Effective mass along ∇z from the ground state's density, in an orthorhombic lattice with space group Pmn2₁

In the infinite continuum, H = −∇² + (∇²√ρ)/√ρ has ground state √ρ, where

ρ = 1 + 0.3 C₁ + 0.2 C₂ + 0.4 C₃ + 0.2 C₄
C₁ = cos y
C₂ = cos x sin y
C₃ = cos x cos z
C₄ = sin y sin z

The coordinates are the phases of the reciprocal basis vectors, in which ∇² = ∂x² + 1.5∂y² + 2∂z². For small k along ∇z the lowest band is φ|k|². Bound φ = m/m*, which is also a mean-field condensate's superfluid fraction at this density.

Bounds are rounded outwards (lower ones down, upper ones up). Percentages come from the printed numbers.

For periodic u, the state √ρ exp(iκ(z + u)) has energy κ²J, where J = ⟨ρ|∇(z + u)|²⟩ is a mean over the cell. The best u is exact to order κ², so φ = min J/2. Subdividing the cell proves 0.22 ≤ ρ ≤ 1.78, so φ ≥ 0.22. By Cauchy–Schwarz, any conserved current also gives a lower bound. A uniform one gives φ ≥ 1/⟨1/ρ⟩ ≥ 0.87, and straight streamlines (Leggett) the mean of each line's harmonic mean, φ ≥ 0.94. At fixed z, ρ averages to 1, so no u(z) improves on φ ≤ 1.

Any u has a residual r = ∇·ρ∇(z + u), and correcting it would lower J by exactly ⟨r (−∇·ρ∇)⁻¹ r⟩. Replacing ρ there by its extremes puts the minimum between J − R/0.22 and J − R/1.78, where R = ⟨r (−∇²)⁻¹ r⟩. These 13 waves are needed, with −∇²f = tf:

wave | t | mean square
f₁ = cos x sin z | 3 | 1/4
f₂ = sin y cos z | 3.5 | 1/4
f₃ = cos x sin y | 2.5 | 1/4
f₄ = cos x cos z | 3 | 1/4
f₅ = sin y sin z | 3.5 | 1/4
f₆ = cos x cos y sin z | 4.5 | 1/8
f₇ = cos 2x sin y sin z | 7.5 | 1/8
f₈ = sin 2y cos z | 8 | 1/4
f₉ = sin 2z | 8 | 1/2
f₁₀ = cos x cos 2y cos z | 9 | 1/8
f₁₁ = cos x sin y cos 2z | 10.5 | 1/8
f₁₂ = cos 2x sin 2z | 12 | 1/4
f₁₃ = cos 2y sin 2z | 14 | 1/4

∇z·∇C₁ = 0, ∇z·∇C₂ = 0, ∇z·∇C₃ = −2 f₁ and ∇z·∇C₄ = 2 f₂. So u = 0 has r = −0.8 f₁ + 0.4 f₂ and R = 0.8²×(1/4)/3 + 0.4²×(1/4)/3.5 ≈ 0.06476, giving 0.852 ≤ φ ≤ 0.982, which gains nothing from below. Next vary u in f₁ and f₂.

−∇·(C₁∇f₁) = 3 f₆
−∇·(C₂∇f₁) = f₅ + 2 f₇
−∇·(C₃∇f₁) = f₉ + (3/2) f₁₂
−∇·(C₄∇f₁) = (1/2) f₃ − (5/2) f₁₁
−∇·(C₁∇f₂) = (5/2) f₈
−∇·(C₂∇f₂) = f₄ − (5/2) f₁₀
−∇·(C₃∇f₂) = (3/4) f₃ + (11/4) f₁₁
−∇·(C₄∇f₂) = f₉ − (7/4) f₁₃

With coefficients c₁ and c₂, J = 2 + 0.4 c₁ − 0.2 c₂ + 0.75 c₁² + 0.875 c₂². Near its minimum, u = −0.27 f₁ + 0.11 f₂ has J ≈ 1.93526 and
r = 0.01 f₁ + 0.015 f₂ − 0.006 f₃ − 0.022 f₄ + 0.054 f₅ + 0.243 f₆ + 0.108 f₇ − 0.0825 f₈ + 0.086 f₉ + 0.055 f₁₀ − 0.256 f₁₁ + 0.162 f₁₂ + 0.0385 f₁₃.
Then R ≈ 0.00418 (its largest parts being 39% from f₆, 19% from f₁₁ and 13% from f₁₂), so 0.9581 ≤ φ ≤ 0.9665. The best u has the symmetry of ∇z·∇ρ, and all such waves up to a cutoff give:

symmetrized waves in u | J/2 ≤ | φ ≥ | φ ≤ | width/(1 − φ) | time
6 with t ≤ 3.5 | 0.9675 | 0.9586 | 0.9664 | 22% | 2 ms
18 with t ≤ 8 | 0.9662 | 0.9622 | 0.9658 | 10% | 2 ms
43 with t ≤ 15 | 0.96520 | 0.96486 | 0.96516 | 0.86% | 2 ms
101 with t ≤ 27 | 0.965104 | 0.965049 | 0.965097 | 0.14% | 4 ms
224 with t ≤ 48 | 0.9650872 | 0.9650835 | 0.9650867 | 0.0092% | 7 ms
499 with t ≤ 82.5 | 0.96508593 | 0.96508574 | 0.96508591 | 0.00049% | 25 ms

So 1.03617718 ≤ m*/m ≤ 1.03617737. Second order in ρ − 1 gives 1 − 0.06476/2, which is provably too high, by about 7.3% of 1 − φ. Along ∇x, φ lies in [0.9814, 0.9815], so that direction is lighter. Along ∇y, φ lies in [0.9413, 0.9414], so that direction is heavier.

Changing the modulation gives:

ρ | second order | certified φ
1 + 0.15 C₁ + 0.1 C₂ + 0.2 C₃ + 0.1 C₄ | 0.9919 | [0.9917, 0.9918]
1 + 0.2 C₂ + 0.4 C₃ + 0.2 C₄ | 0.9676 | [0.9663, 0.9664]
1 + 0.3 C₁ + 0.4 C₃ + 0.2 C₄ | 0.9676 | [0.9654, 0.9655]
1 + 0.3 C₁ + 0.2 C₂ + 0.2 C₄ | 0.9943 | [0.9940, 0.9941]
1 + 0.3 C₁ + 0.2 C₂ + 0.4 C₃ | 0.9733 | [0.9713, 0.9714]